Building the Kantorovich potential of three electrons on 13 sites of a body-centred cubic lattice

A finite lattice model has three electrons, at most two per site. With coordinates in units of 1/√3, the sites are A (1,2,0), B (0,1,1), C (2,1,1), D (0,3,1), E (2,3,1), F (1,0,2), G (1,2,2), H (3,2,2), J (0,1,3), K (2,1,3), L (2,3,3), M (1,0,4), P (1,2,4). The Coulomb pair energy 100/r is rounded to w = 100, 87, 61, 52, 50, 43, 40, 39 at squared distances r² = 1, 4/3, 8/3, 11/3, 4, 16/3, 19/3, 20/3. A pair on one site has w = 200. The mean occupations are ρ = A 0.1, B 0.1, C 0.2, D 0.1, E 0.1, F 0.2, G 0.3, H 0.2, J 0.2, K 0.5, L 0.2, M 0.2, P 0.6. A plan is a mixture of configurations (lists of occupied sites) with these means, and V is the least mean repulsion of any plan. No quantum state with these occupations has less.

The pair energies are
    A   B   C   D   E   F   G   H   J   K   L   M   P
A 200 100 100 100 100  61  87  61  52  52  52  39  43
B     200  87  87  61 100 100  52  87  61  50  52  52
C         200  61  87 100 100 100  61  87  61  52  52
D             200  87  52 100  52  61  50  61  40  52
E                 200  52 100 100  50  61  87  40  52
F                     200  87  61 100 100  52  87  61
G                         200  87 100 100 100  61  87
H                             200  52 100 100  50  61
J                                 200  87  61 100 100
K                                     200  87 100 100
L                                         200  52 100
M                                             200  87
P                                                 200

Given any potential u on the sites, call a configuration's repulsion minus its sum of u its net energy. If c is the lowest of the 442 net energies, averaging gives V ≥ c + Σ u_i ρ_i. Start from the potential of ρ less the one unit of charge nearest the site (its own first), rounded: u = A 99, B 116, C 133, D 103, E 114, F 139, G 178, H 132, J 153, K 175, L 144, M 127, P 148. The lowest is CJL, with c = 183 − 133 − 153 − 144 = −247, so V ≥ −247 + 438.5 = 191.5.

If every lowest configuration has at most k electrons in a set S, but ρ(S) > k, raising u on S by δ gains δ(ρ(S) − k), until a fuller configuration ties. Each step scans many sets for an S with a large gain. It lists the configurations that are lowest, then one that ties with them soonest and its present net energy.
1. S = ABCDFGKMP has ρ = 2.3 but gets 1 from CJL. CLM has 2 there, at 165 − 133 − 144 − 127 = −239, so δ = 8. Now u = (107, 124, 141, 111, 114, 147, 186, 132, 153, 183, 144, 135, 156), c = −255, V ≥ 201.9.
2. S = CDEHKP has ρ = 1.7 but gets 1 from CJL, CLM, GHM. EFP has 2 there, at 165 − 114 − 147 − 156 = −252, so δ = 3. Now u = (107, 124, 144, 114, 117, 147, 186, 135, 153, 186, 144, 135, 159), c = −258, V ≥ 204.
3. S = CEGHKLP has ρ = 2.1 but gets 2 from CJL, CLM, EFP, EJK, FHP, GHM. CGP has 3 there, at 239 − 144 − 186 − 159 = −250, so δ = 8. Now u = (107, 124, 152, 114, 125, 147, 194, 143, 153, 194, 152, 135, 167), c = −274, V ≥ 204.8.
4. S = ABDFGKL has ρ = 1.5 but gets 1 from CGP, CJL, CKP, CLM, EFP, EJK, FHP, GHM. AKP has 2 there, at 195 − 107 − 194 − 167 = −273, so δ = 1. Now u = (108, 125, 152, 115, 125, 148, 195, 143, 153, 195, 153, 135, 167), c = −275, V ≥ 205.3.
5. S = BJMP has ρ = 1.1 but gets 1 from AKP, BKL, CGP, CJL, CKP, CLM, DKP, EFP, EJK, FGP, FHP, GHM. BKP has 2 there, at 213 − 125 − 195 − 167 = −274, so δ = 1. Now u = (108, 126, 152, 115, 125, 148, 195, 143, 154, 195, 153, 136, 168), c = −276, V ≥ 205.4.

No set is short now, yet the lowest configurations still can't be mixed into ρ. Maximizing over all potentials at once, a linear program, gives u = (103, 121, 147, 110, 121, 147, 195, 143, 165, 199, 158, 147, 180), c = −287 and V ≥ 205.9. Its lowest configurations do yield a plan, which attains that bound:
probability | configuration | repulsion | sum of u
0.1 | AKP | 52 + 43 + 100 = 195 | 482
0.1 | BKP | 61 + 52 + 100 = 213 | 500
0.1 | CJL | 61 + 61 + 61 = 183 | 470
0.1 | CKP | 87 + 52 + 100 = 239 | 526
0.1 | DKP | 50 + 52 + 100 = 202 | 489
0.1 | EJK | 50 + 61 + 87 = 198 | 485
0.1 | FGP | 87 + 61 + 87 = 235 | 522
0.1 | FHP | 61 + 61 + 61 = 183 | 470
0.1 | GHM | 87 + 61 + 50 = 198 | 485
0.1 | GLM | 100 + 61 + 52 = 213 | 500
Hence V = 0.1·195 + 0.1·213 + 0.1·183 + 0.1·239 + 0.1·202 + 0.1·198 + 0.1·235 + 0.1·183 + 0.1·198 + 0.1·213 = 205.9, which is 210.66 below the mean field, ½Σ_ij w_ij ρ_i ρ_j = 416.56. Relative to that 210.66, the gap was 6.8% initially, 1.9% after step 1, 0.52% after step 3, 0.28% after step 4 and 0.24% after step 5.